Freezing one spin at a time: a lower bound for a 12-site piece of the square lattice in the Hubbard model

The sites, with one orbital each, lie on a square grid:

 1   2   3   4   5
 6   7       8   9
    10  11  12

The 14 nearest-neighbour bonds are 1–2–3–4–5, 6–7, 8–9, 10–11–12, 1–6, 2–7, 4–8, 5–9, 7–10 and 8–12. The Hamiltonian is H = −t Σ hᵢⱼ + Σ εᵢnᵢ + U Σ nᵢ↑nᵢ↓, where hᵢⱼ = Σσ (c†ᵢσ cⱼσ + h.c.) hops along a bond. Here t = 1 and U = 1, so energies are in units of t. The site energy εᵢ is 2 on sites 2 and 4, and 0 elsewhere.

We bound E₀, the lowest energy of this finite lattice model with 10 electrons, from below using only 12×12 matrices.

Bounds are rounded outwards (lower ones down, upper ones up), unless marked “about”. Gaps and percentages come from the printed numbers.

The one-electron levels are −2.114, −1.885, −1.374, −0.635, −0.596, 0, 0.566, 1 (twice), 1.716, 2.954 and 3.368, so 10 free electrons close a shell below a gap of 0.596. Minimizing the one-body part and the interaction separately gives about −13.21. From above, the best determinant found gives −10.9100 and a Lanczos vector of spin 0 over 627,264 determinants gives E₀ ≤ −11.0850, a correlation energy of 0.1750.

Every multiplet has a state with five electrons of each spin. Write H = H↑ + H↓, where H↑ has the up spins' one-body terms and half of the interaction. The down electrons don't move in H↑ (a Falicov–Kimball model), so its minimum is found by freezing them on five sites, raising those by 0.5, and filling the lowest five levels. H↓ has the same minimum. There are 792 patterns, in 406 symmetry classes, and all were bounded in interval arithmetic in 0.02 s. These are the lowest eight and the highest two. A bond is cut if just one of its ends holds a frozen electron.

frozen on | equivalent patterns | bonds cut | moving electrons there | energy ≥
{1, 2, 4, 7, 11} | 2 | 9 | 1.22 | −5.9149
{1, 2, 4, 5, 11} | 1 | 8 | 1.22 | −5.9082
{1, 2, 4, 5, 7} | 2 | 7 | 1.21 | −5.9077
{2, 4, 5, 6, 8} | 2 | 9 | 1.22 | −5.9076
{2, 4, 5, 7, 11} | 2 | 9 | 1.23 | −5.9069
{2, 4, 7, 8, 11} | 1 | 10 | 1.25 | −5.9055
{2, 4, 5, 6, 11} | 2 | 10 | 1.23 | −5.9046
{1, 2, 4, 7, 8} | 2 | 8 | 1.24 | −5.9041
{3, 7, 10, 11, 12} | 2 | 5 | 2.23 | −5.4043
{3, 7, 8, 10, 12} | 1 | 8 | 2.28 | −5.3904

With {1, 2, 4, 7, 11} frozen, the filled levels are −1.987, −1.685, −1.173, −0.549 and −0.521, and the next is 0.264. Before rounding, the filled levels add up to the table's first energy, so E₀ ≥ 2×(−5.9149) = −11.8298. That closes 65% of the distance from −13.21 to the upper bound and leaves 426% of the correlation energy.

Nothing yet makes the frozen and the moving electrons share one density, as the two spins do at Sᶻ = 0 in any multiplet. Adding Σ wᵢ(nᵢ↑ − nᵢ↓) to H↑ and subtracting it from H↓ leaves H unchanged, and keeps the halves mirror images. A moving electron now pays wᵢ and a frozen one −wᵢ. The table gives mean densities per spin and site for the pattern above, each rounded on its own, and tuned values of w, with w₁ = 0.

equivalent sites | frozen | moving | trial state | w
1, 5 | 1/2 | 0.39 | 0.43 | 0
2, 4 | 1 | 0.13 | 0.19 | −0.1
3 | 0 | 0.79 | 0.67 | 0.16
6, 9 | 0 | 0.48 | 0.44 | 0.01
7, 8 | 1/2 | 0.39 | 0.42 | 0
10, 12 | 0 | 0.56 | 0.48 | 0.04
11 | 1 | 0.32 | 0.41 | 0.01

lowest patterns now | bonds cut | filled levels' sum ≥ | Σw over the pattern | energy ≥
{2, 6, 9, 10, 12} | 11 | −5.5779 | 0 | −5.5779
{2, 4, 6, 10, 12} | 12 | −5.6853 | −0.11 | −5.5753
{2, 5, 6, 10, 12} | 11 | −5.5843 | −0.01 | −5.5743
{3, 5, 8, 10, 11} | 9 | −5.3633 | 0.21 | −5.5733
{4, 5, 6, 10, 12} | 9 | −5.5831 | −0.01 | −5.5731
{3, 5, 6, 10, 12} | 10 | −5.3230 | 0.25 | −5.5730

So E₀ ≥ 2×(−5.5779) = −11.1558, and the gap shrinks by 90%, to 40% of the correlation energy. For other U and electron numbers N the same steps give:

U | N | a lowest pattern at w = 0 | bonds cut | E₀ ≥ | with tuned w | E₀ ≤ (determinant)
−4 | 10 | {3, 6, 9, 10, 12} | 10 | −26.887 | −26.620 | −24.895
0.5 | 10 | {1, 2, 4, 7, 11} | 9 | −12.476 | −12.116 | −12.049
2 | 10 | {1, 2, 4, 5, 11} | 8 | −10.757 | −9.761 | −8.674
4 | 10 | {1, 2, 4, 5, 11} | 8 | −9.353 | −7.962 | −5.932
8 | 10 | {2, 3, 4, 6, 9} | 8 | −8.007 | −6.112 | −3.977
16 | 10 | {1, 2, 3, 4, 5} | 4 | −7.184 | −4.908 | −2.944
1 | 4 | {2, 3} | 3 | −7.912 | −7.661 | −7.575
1 | 6 | {2, 3, 4} | 4 | −10.509 | −10.041 | −9.903
1 | 8 | {2, 3, 4, 6} | 6 | −11.451 | −11.023 | −10.710
1 | 12 | {2, 4, 6, 9, 10, 12} | 14 | −11.269 | −10.151 | −9.894
1 | 14 | {2, 4, 6, 8, 9, 10, 11} | 11 | −8.875 | −7.903 | −7.620
1 | 16 | {2, 4, 6, 7, 8, 10, 11, 12} | 6 | −5.650 | −4.754 | −4.487